Lowest level of a dodecomino with free and hard walls

· · · A ·
B · C D E
F G H I ·
· J K L ·

In the union of these 12 unit squares, a particle has the energy ∫|∇ψ|² + ∮αψ², so that ∂ψ/∂n + αψ = 0 on the boundary. Here α = ∞ (hard, ψ = 0) along the right of IL and the top of E; and α = 0 (free, or Neumann) on every other wall. Bound the lowest eigenvalue λ, in the continuum. Where is the coarse lower bound's slack?

Bounds are rounded outwards (lower ones down, upper ones up). Gaps come from the printed bounds.

Along a straight run of squares, the energy per unit probability is at least the lowest level of an interval with the same length and end coefficients.

direction | runs | length | α at the ends | level ≥
along x | A, B | 1 | 0, 0 | 0
along x | CDE | 3 | 0, 0 | 0
along x | FGHI | 4 | 0, ∞ | 0.154
along x | JKL | 3 | 0, ∞ | 0.274
along y | ADIL | 4 | 0, 0 | 0
along y | BF, GJ | 2 | 0, 0 | 0
along y | CHK | 3 | 0, 0 | 0
along y | E | 1 | 0, ∞ | 2.467

No square's two runs are cheaper than A's, so slicing gives only λ ≥ 0.

From above, try a piecewise bilinear ψ with these corner values:

 ·  ·  ·  1  2  ·
18 18  5  3  0  0
17 16  8  4  0  0
16 13 10  5  0  ·
 · 11 10  5  0  ·

Summed over A to L, ∫|∇ψ|² = (22 + 16 + 82 + 76 + 0 + 52 + 208 + 136 + 124 + 34 + 150 + 150)/6 = 175 and ∫ψ² = (88 + 10720 + 940 + 148 + 0 + 8674 + 5068 + 1708 + 244 + 4372 + 2100 + 300)/36 = 1909/2. So λ ≤ 350/1909 ≤ 0.1834.

Hersch's method gives each shared edge its own number p, and adds p∫ψ² over that edge to the energy on one side and −p∫ψ² on the other, which changes nothing in total. Each square then separates into intervals with these Robin coefficients at their ends (α at walls), and λ is at least the lowest square's level. The table gives each interval's two coefficients and its ground state, with rounded constants and coordinates measured within the square, and adds up the exact levels, each rounded down.

square | x ends: ground state | y ends: ground state | level ≥
A | (0, 0): 1 | (0.159, 0): cos(0.388(1−y)) | 0.150
B | (0, 0): 1 | (0.159, 0): cos(0.388(1−y)) | 0.150
C | (0, 0.548): cos(0.679x) | (−0.281, 0): cosh(0.556(1−y)) | 0.461 − 0.310 = 0.151
D | (−0.548, 1.383): sin(0.246(1−x) + 0.18) | (0.302, −0.159): cos(0.301y − 0.79) | 0.060 + 0.090 = 0.150
E | (−1.383, 0): cosh(1.52(1−x)) | (0, ∞): cos(πy/2) | −2.316 + 2.467 = 0.151
F | (0, 0.357): cos(0.564x) | (0, −0.159): cosh(0.410y) | 0.318 − 0.168 = 0.150
G | (−0.357, 0.525): sinh(0.136(1−x) + 0.26) | (0.18, 0): cos(0.412(1−y)) | −0.019 + 0.169 = 0.150
H | (−0.525, 0.812): sinh(0.357(1−x) + 0.47) | (0.021, 0.281): cos(0.528y − 0.040) | −0.128 + 0.279 = 0.151
I | (−0.812, ∞): sin(0.737(1−x)) | (−0.063, −0.302): cosh(0.627y − 0.10) | 0.543 − 0.393 = 0.150
J | (0, 0.388): cos(0.585x) | (0, −0.18): cosh(0.437y) | 0.342 − 0.192 = 0.150
K | (−0.388, 0.97): sin(0.415(1−x) + 0.40) | (0, −0.021): cosh(0.145y) | 0.171 − 0.022 = 0.149
L | (−0.97, ∞): sin(0.299(1−x)) | (0, 0.063): cos(0.248y) | 0.089 + 0.061 = 0.150

Hence λ ≥ 0.149, set by K. Subdividing tightens this. Each row below uses the optimal p on its grid for the lower bound, and Rayleigh–Ritz with piecewise biquadratic functions for the upper one. Graded parts grow as 1:3:5:… from both ends.

parts per side | numbers p | functions | lower | upper | gap/upper | time
1 | 14 | 61 | 0.150 | 0.169 | 11% | 8 ms
2 equal | 76 | 219 | 0.1570 | 0.1667 | 5.8% | 20 ms
4 graded | 344 | 823 | 0.1614 | 0.1652 | 2.3% | 40 ms
8 graded | 1456 | 3183 | 0.1631 | 0.1646 | 0.91% | 0.1 s
16 graded | 5984 | 12511 | 0.16386 | 0.16440 | 0.33% | 0.7 s

With undivided squares, the best p makes all 12 levels equal, and their Lagrange multipliers act as probabilities. On the best trial state the 12 inequalities have a total slack of 0.16440 − 0.150 ≈ 0.014. The shares, uncertified, are:

square | multiplier | trial probability | slack
B | 31.3% | 32.1% | 6.8%
F | 25.3% | 25.7% | 4.6%
G | 13.8% | 14.2% | 11.0%
J | 10.9% | 11.6% | 6.5%
K | 5.3% | 5.3% | 0.3%
H | 5.0% | 5.0% | 2.5%
C | 3.5% | 3.1% | 14.1%
L | 0.8% | 0.8% | <0.1%
I | 0.8% | 0.8% | 4.4%
D | 1.3% | 0.7% | 25.1%
A | 1.8% | 0.7% | 17.2%
E | 0.2% | <0.1% | 7.5%